40 spin-polarized electrons on Haldane's sphere at 2l = 51 with V₁ repulsion

N = 40 spin-polarized electrons share the 52 orbitals of one Landau level on a sphere, a finite shell with l = 51/2. That is one flux quantum above the value 2l = (5/4) N of the conjugate Laughlin ν = 4/5 state. With n_m the number of pairs of angular momentum 2l − m (m odd), and Haldane's pseudopotentials V_m as coefficients,
H = n₁.
Bound the ground-state energy E.

Bounds are rounded outwards (lower ones down, upper ones up), and the certificate's constant down. Gaps come from the printed numbers.

The 26 numbers n_m ≥ 0 sum to 780. Spread evenly over the pair states they give 59.41, the mean energy of all 2.1×10¹¹ states. The occupations 0111111100011111111111110000111111111111100011111110 of the L_z orbitals give E ≤ 55.39. An unrestricted determinant (1 s) gives E ≤ 54.56. Gaps to the best upper bound are given as shares of the 4.85 gained below that mean.

Minimizing ⟨H⟩ over mean n_m, under conditions that every state obeys, bounds E from below. The rank-k density multipole has the square G_k = 40 + 2 Σ R_k(m) n_m ≥ 0, where the 6j symbol in R_k(m) = 52(−1)^m{51/2 51/2 51−m; 51/2 51/2 k} makes it a polynomial in x = (51 − m)(52 − m)/1351.5 − 1: R₁ = x, R₂ = (2703 x² + 2 x − 901)/1800. The twelve holes form h_m = n_m − (7/13) w_m ≥ 0 pairs in a channel of w_m states, so n₁ ≥ 707/13, n₃ ≥ 679/13, n₅ ≥ 651/13 and so on.
The G_k with k ≤ 5 leave the bound at the trivial 0.
With G₁, …, G₆ alone, the minimum 16.34 has n₁ ≈ 16.3496, n₃ ≈ 168.06, n₁₁ ≈ 72.96, n₁₃ ≈ 225.42, n₂₇ ≈ 104.38, n₂₉ ≈ 145.90 and n₅₁ ≈ 46.94, where R₆ ≈ −0.288, −0.282, −0.041, −0.248, 0.267, 0.112, 1.000 and G₁ = G₂ = G₃ = G₄ = G₅ = G₆ = 0. Dually, with rounded multipliers, every V_m ≥ 0.0907 + 0.3402 R₁ + 0.5241 R₂ + 0.6370 R₃ + 0.5825 R₄ + 0.4293 R₅ + 0.2091 R₆, and Σ R_k n_m ≥ −20, so E ≥ 780·0.0907 − 20·2.7222 ≥ 16.30.
With G₁, …, G₈ alone, the minimum 36.44 has n₁ ≈ 36.448, n₃ ≈ 116.90, n₉ ≈ 166.44, n₁₁ ≈ 47.68, n₁₉ ≈ 135.12, n₂₁ ≈ 91.43, n₃₃ ≈ 140.22, n₃₅ ≈ 17.61 and n₅₁ ≈ 28.15, where R₈ ≈ −0.454, 0.189, −0.286, −0.097, −0.068, −0.249, 0.217, −0.001, 1.000 and G₁ = G₂ = G₃ = G₄ = G₅ = G₆ = G₇ = G₈ = 0. Dually, again with rounded multipliers, every V_m ≥ 0.1316 + 0.3828 R₁ + 0.5728 R₂ + 0.6651 R₃ + 0.6375 R₄ + 0.5102 R₅ + 0.3304 R₆ + 0.1637 R₇ + 0.0495 R₈, so E ≥ 780·0.1316 − 20·3.3120 ≥ 36.40.
With G₁, …, G₁₀ alone, the minimum 38.10 has n₁ ≈ 38.106, n₃ ≈ 110.72, n₇ ≈ 18.32, n₉ ≈ 171.90, n₁₇ ≈ 125.40, n₁₉ ≈ 80.74, n₂₇ ≈ 6.08, n₂₉ ≈ 151.59, n₄₁ ≈ 64.00 and n₄₃ ≈ 13.14, where R₉ ≈ −0.444, 0.319, −0.284, −0.073, −0.228, −0.240, 0.191, −0.028, 0.413, 0.310 and G₁ = G₂ = G₃ = G₄ = G₅ = G₆ = G₇ = G₈ = G₉ = 0.
Each row gives the bound, and the multipole that its minimum violates most, both from unrounded n_m.
conditions | E ≥ | gap | worst multipole | time
G_k, k ≤ 5 | 0.00 | 1125% | G₆ = −394 | 6 ms
G_k, k ≤ 6 | 16.34 | 788% | G₇ = −373 | 8 ms
G_k, k ≤ 8 | 36.44 | 374% | G₁₉ = −182 | 10 ms
G_k, k ≤ 10 | 38.10 | 339% | G₁₃ = −173 | 10 ms
G_k, k ≤ 12 | 38.15 | 338% | G₁₃ = −208 | 10 ms
G_k, k ≤ 16 | 39.77 | 305% | G₁₇ = −221 | 30 ms
G_k, k ≤ 20 | 42.08 | 257% | G₂₁ = −105 | 80 ms
G_k, k ≤ 28 | 43.46 | 229% | G₃₀ = −38 | 0.4 s
G_k, k ≤ 51 | 43.60 | 226% | all ≥ 0 | 0.7 s
all G_k, holes | 54.38 | 3.7% | all ≥ 0 | 7 s

A rounded certificate for the full linear program subtracts
h₁
from H, leaving the constant 54.38461 and pair energies ≥ 0.00000. So E ≥ 0 + 54.38461 ≥ 54.38. The best trial state's excess of 0.18 over that sits, by unrounded values, in h₁ (100%).

For cubic O, O†O + OO† has no three-body part, so it constrains the n_m too. Its positivity for O = a†a†a† (T1: 72 blocks up to 9×9, 0.4 s) leaves the bound as it is. Adding O = a†a†a (T2: 76 blocks up to 26×26, 1 s) leaves the bound as it is. In all, 54.38 ≤ E ≤ 54.56.

The mean n_m for m ≤ 19 at each optimum, and the structure factor from all the unrounded n_m (uncertified):
m | x | spread evenly | linear program | best trial
1 | 0.89 | 59.41 | 54.38 | 54.56
3 | 0.74 | 57.06 | 67.97 | 54.27
5 | 0.60 | 54.71 | 55.85 | 56.33
7 | 0.47 | 52.35 | 47.92 | 56.81
9 | 0.34 | 50.00 | 50.07 | 53.09
11 | 0.21 | 47.65 | 43.62 | 47.39
13 | 0.10 | 45.29 | 41.46 | 42.84
15 | −0.01 | 42.94 | 39.31 | 40.12
17 | −0.12 | 40.59 | 50.51 | 38.64
19 | −0.22 | 38.24 | 35.00 | 37.92
G_k/40 for k = 1, …, 12, linear program: 0, 0.76, 0, 0, 0, 0, 0.32, 0.83, 0.12, 0.65, 0.49, 0.32.
Best trial: 0.01, 0.03, 0.06, 0.10, 0.13, 0.87, 0.20, 0.23, 0.25, 0.33, 0.28, 0.34.

Adding ⟨H⟩ ≤ 54.56 and extremizing each quantity proves that every ground state has 52.23 ≤ ⟨n₃⟩ ≤ 69.00, 1.43 ≤ ⟨G₆⟩ ≤ 42.24 and G₁ ≤ 35.9. As L(L + 1) = 675.75 G₁, its angular momentum is L ≤ 155, out of a possible 240.